Making a bootstrap see the offset charge of a loop of three Josephson junctions

Superconducting islands 1 and 2 and the ground, 0, are joined by the junctions 1–0 (area 0.5), 1–2 (flux phase π) and 2–0 (area 0.75, two pairs at a time). A junction of the default area, 1, has capacitance C and Josephson energy 0.5, in units of e²/2C. A further capacitance C joins each of 1–0 and 2–0. H = 4(n − g)ᵀc⁻¹(n − g) + V, where c is the capacitance matrix in units of C, nⱼ = −i ∂/∂φⱼ counts Cooper pairs, with no cut-off, the offset charges are g = (0.2, 0.5), and
  V = −0.25 cos φ₁ + 0.5 cos(φ₁ − φ₂) − 0.375 cos 2φ₂.
Bound the ground energy E₀.

Bounds, including those on the charging energy, ε and the shift, are rounded outwards (lower ones down, upper ones up). Gaps and percentages come from the printed numbers.

Here c = [2.5, −1; −1, 2.75], so the charging energy at g = 0 is (88n₁² + 64n₁n₂ + 80n₂²)/47. With the offsets it is (2200n₁² + 1600n₁n₂ + 2000n₂² − 1680n₁ − 2320n₂ + 748)/1175. With uⱼ = exp(iφⱼ), n − g has the same commutators as n, so squares alone can't prove more than the ground energy at g = 0. But charges are integers, which makes each of these products P nonnegative:
  n₁(n₁ − 1), n₂(n₂ − 1), (n₁ + n₂)(n₁ + n₂ − 1), (n₁ − n₂)(n₁ − n₂ + 1)

Subtracting
  0.2n₁(n₁ − 1) + 0.9n₂(n₂ − 1) + 0.2(n₁ + n₂)(n₁ + n₂ − 1)
leaves the charging energy (3460n₁² + 2260n₁n₂ + 1415n₂² − 2420n₁ − 2055n₂ + 1496)/2350, which is at least 0.2938 for all real n. Its offset can only raise the energy, so E₀ ≥ 0.2938 + min ε, where ε is the local energy of any exp F under (692n₁² + 452n₁n₂ + 283n₂²)/470 + V. Take
  F = 0.12 cos φ₁ − 0.32 cos(φ₁ − φ₂) + 0.15 cos 2φ₂
  ∂₁F = −0.12 sin φ₁ + 0.32 sin(φ₁ − φ₂)
  ∂₂F = −0.32 sin(φ₁ − φ₂) − 0.3 sin 2φ₂
  ε = (−222475 − 172300 cos φ₁ + 89472 cos φ₂ + 24912 cos 2φ₁ + 27360 cos(φ₁ + φ₂) + 338200 cos(φ₁ − φ₂) − 32250 cos 2φ₂ − 89472 cos(2φ₁ − φ₂) + 40680 cos(φ₁ + 2φ₂) − 40680 cos(φ₁ − 2φ₂) + 133888 cos(2φ₁ − 2φ₂) − 27360 cos(φ₁ − 3φ₂) + 63675 cos 4φ₂)/2350000
A sum of squares proves ε ≥ −0.32, so E₀ ≥ −0.0262. On the charge states (−1, 1), (0, 0), (0, 1), (1, 0), (1, 1),
  H = [2708/1175, 0.25, −0.125, 0, 0; 0.25, 748/1175, 0, −0.125, 0; −0.125, 0, 428/1175, 0.25, −0.125; 0, −0.125, 0.25, 1268/1175, 0; 0, 0, −0.125, 0, 2548/1175],
and the vector (0.08, −0.17, 1, −0.33, 0.07) gives E₀ ≤ 0.264.

Level L imposes ⟨O†O⟩ ≥ 0 on products of up to L of V's exponentials, or up to L − 1 and one charge, and ⟨O†PO⟩ ≥ 0 on products of up to L − 1. The duals are checked exactly. The gap is the distance to the best upper bound, relative to the shift E₀(g) − E₀(0) ≈ 0.316.

L | free moments | lower bound without P | with P | gap | seconds
1 | 23 | −0.20 | −0.024 | 0.81 | 0.04
2 | 138 | −0.0837 | 0.2243 | 0.026 | 1

A trial state with all |nⱼ| ≤ 15 gives E₀ ≤ 0.2326. At g = 0, the last bound without P and a similar trial state put E₀(0) in [−0.0837, −0.0829], so the shift lies in [0.3072, 0.3163]. At level 2 the heaviest term with P is about 0.80 O†PO, with P = n₂(n₂ − 1) and O ≈ 1 − 0.1u₁ + 0.1u₁⁻¹ + 0.1u₁u₂⁻¹ + 0.1u₁⁻¹u₂, rounded to tenths and without any smaller terms.

kept at level 2 (selected cases) | lower bound | part of the full gain
no P | −0.0837 | 0%
only ⟨P⟩ ≥ 0 | 0.1336 | 70.6%
only single islands' P | 0.1768 | 84.6%
only P = n₁(n₁ − 1) | −0.0274 | 18.3%
only P = n₂(n₂ − 1) | 0.1611 | 79.5%
only P = (n₁ + n₂)(n₁ + n₂ − 1) | 0.0221 | 34.4%
everything | 0.2243 | 100%

The last optimum without P has ⟨n⟩ = g, and its least ⟨P⟩ is ⟨n₂(n₂ − 1)⟩ = −0.22, which no integer charge allows.

As the first offset varies:

g₁ | E₀, from level 2 and a trial state
0 | [0.239, 0.277]
0.1 | [0.234, 0.254]
0.3 | [0.2273, 0.2325]
0.4 | [0.2403, 0.2452]